Cutting an 11-site piece of the triangular lattice into fragments: lower bounds in the extended Hubbard model

The sites, with one orbital each, lie on a triangular grid:

   1
 2   3   4       5
   6       7   8   9
        10      11

The 14 nearest-neighbour bonds are 1–2–3–4, 7–8–9, 1–3, 2–6, 3–6, 4–7, 5–8, 5–9, 7–10, 8–11 and 9–11. The Hamiltonian is H = −t Σ hᵢⱼ + U Σ nᵢ↑nᵢ↓ + V Σ (nᵢ − 1)(nⱼ − 1), where hᵢⱼ = Σσ (c†ᵢσ cⱼσ + h.c.) hops along a bond. Here t = 1, U = 6 and V = 1.5 on the bonds, so energies are in units of t.

We bound E₀, the lowest energy of this finite lattice model with six electrons, using interacting pieces of at most five sites.

Bounds are rounded outwards (lower ones down, upper ones up). Gaps and percentages come from the printed numbers.

From above, the best determinant found, which breaks spin symmetry with |n↑ − n↓| up to 0.61, gives −7.934 and a Lanczos vector of spin 0 over 27,225 determinants gives E₀ ≤ −9.201, with a hopping energy of −12.6. For a lower bound, put xᵢ = nᵢ − 1 and qᵢ = xᵢ²/2. Since Σxᵢ = −5, the on-site terms equal 6Σqᵢ − 15, and any multiple μ(Σxᵢ + 5) can be subtracted. If H is cut into pieces, E₀ is at least the sum of their lowest eigenvalues, each taken over all electron numbers N and spins S (Anderson's bound).

Start with the stars (a site and its neighbours). A piece that lies inside a larger one is dropped. Each term is shared equally among those of the four pieces that contain it. Here μ = −3. Like pieces share a row.

piece | how many | N, S | energy ≥
−(h₁₂ + h₁₃ + h₂₃ + h₂₆ + h₃₆) − (1/2)h₃₄ + 6(q₁ + q₂ + q₆) + 3q₃ + 2q₄ + 3(x₁ + x₂ + x₆) + (3/2)x₃ + x₄ + (3/2)(x₁x₂ + x₁x₃ + x₂x₃ + x₂x₆ + x₃x₆) + (3/4)x₃x₄ | 2 | 4, 1 | −4.100
−(1/2)(h₃₄ + h₄₇) + 3q₃ + 2(q₄ + q₇) + (3/2)x₃ + x₄ + x₇ + (3/4)(x₃x₄ + x₄x₇) | 1 | 2, 0 | −1.168
−(1/2)(h₄₇ + h₇₈) − h₇,₁₀ + 2(q₄ + q₇) + 3q₈ + 6q₁₀ + x₄ + x₇ + (3/2)x₈ + 3x₁₀ + (3/4)(x₄x₇ + x₇x₈) + (3/2)x₇x₁₀ | 1 | 2, 0 | −2.559

So E₀ ≥ −2×4.100 − 1.168 − 2.559 = −11.927. The pieces' ground states disagree: ⟨h₃₄⟩ is 0.51 in {1, 2, 3, 4, 6} but 1.29 in {3, 4, 7} (the symmetry-averaged trial state has 0.56), and ⟨q₄⟩ is 0.034 in {1, 2, 3, 4, 6} but 0.444 in {4, 7, 8, 10} (the trial state has 0.220). Moving a little of a term to the piece where it contributes the higher energy raises the sum.

The next table tunes the shares, then adds a free-electron piece that spans the whole graph (its minimum is −Σ|one-electron levels|), and then lets overlapping pieces trade terms Sᵢ·Sⱼ, xᵢxⱼ and longer hops that cancel in the sum. Each entry has its own tuned μ.

pieces | how many | sites in each | equal | tuned | free piece | trades | gap/hopping energy | seconds
bonds | 14 | 2 | −16.478 | −15.643 | −13.403 | −13.403 | 33% | 1.1
stars | 4 | 3–5 | −11.775 | −9.434 | −9.434 | −9.426 | 1.8% | 1.9
connected triples | 18 | 3 | −16.281 | −13.114 | −11.461 | −11.053 | 15% | 3.0
connected sets of four | 20 | 4 | −13.940 | −10.381 | −10.267 | −9.853 | 5.2% | 6.7

For the stars, the three steps remove 91%, 0% and 0.3% of the equal shares' gap.

Here is a whole certificate on the stars, with the shares from the column “tuned” rounded. Here μ = −4.22, which leaves a constant of 6.1. One piece is left with no terms. A piece's slack is its mean in the trial state less its bound.

piece | copies | N, S | energy ≥ | slack
−(h₁₂ + h₁₃ + h₂₃ + h₂₆ + h₃₄ + h₃₆) + 6(q₁ + q₂ + q₃ + q₆) + 1.37q₄ + 4.22(x₁ + x₂ + x₃ + x₆) + 1.29x₄ + 1.5(x₁x₂ + x₁x₃ + x₂x₃ + x₂x₆ + x₃x₄ + x₃x₆) | 1 | 2, 0 | −6.355 | 0.074
−(h₄₇ + h₇,₁₀) − 0.22h₇₈ + 4.63q₄ + 6(q₇ + q₁₀) + 0.23q₈ + 2.93x₄ + 3.91x₇ + 0.16x₈ + 4.22x₁₀ + 1.5(x₄x₇ + x₇x₁₀) + 0.89x₇x₈ | 1 | 2, 0 | −3.069 | 0.128
−(h₅₈ + h₅₉ + h₈₉ + h₈,₁₁ + h₉,₁₁) − 0.78h₇₈ + 6(q₅ + q₉ + q₁₁) + 5.77q₈ + 4.22(x₅ + x₉ + x₁₁) + 0.31x₇ + 4.06x₈ + 1.5(x₅x₈ + x₅x₉ + x₈x₉ + x₈x₁₁ + x₉x₁₁) + 0.61x₇x₈ | 1 | 4, 0 | −6.113 | 0.034

So E₀ ≥ 6.1 − 6.355 − 3.069 − 6.113 = −9.437. The slacks add up to 0.236, which is this certificate's gap, and 54% of that lies in the piece on {4, 7, 8, 10}. The best entry in the table of all the cuts gives −9.426 ≤ E₀ ≤ −9.201.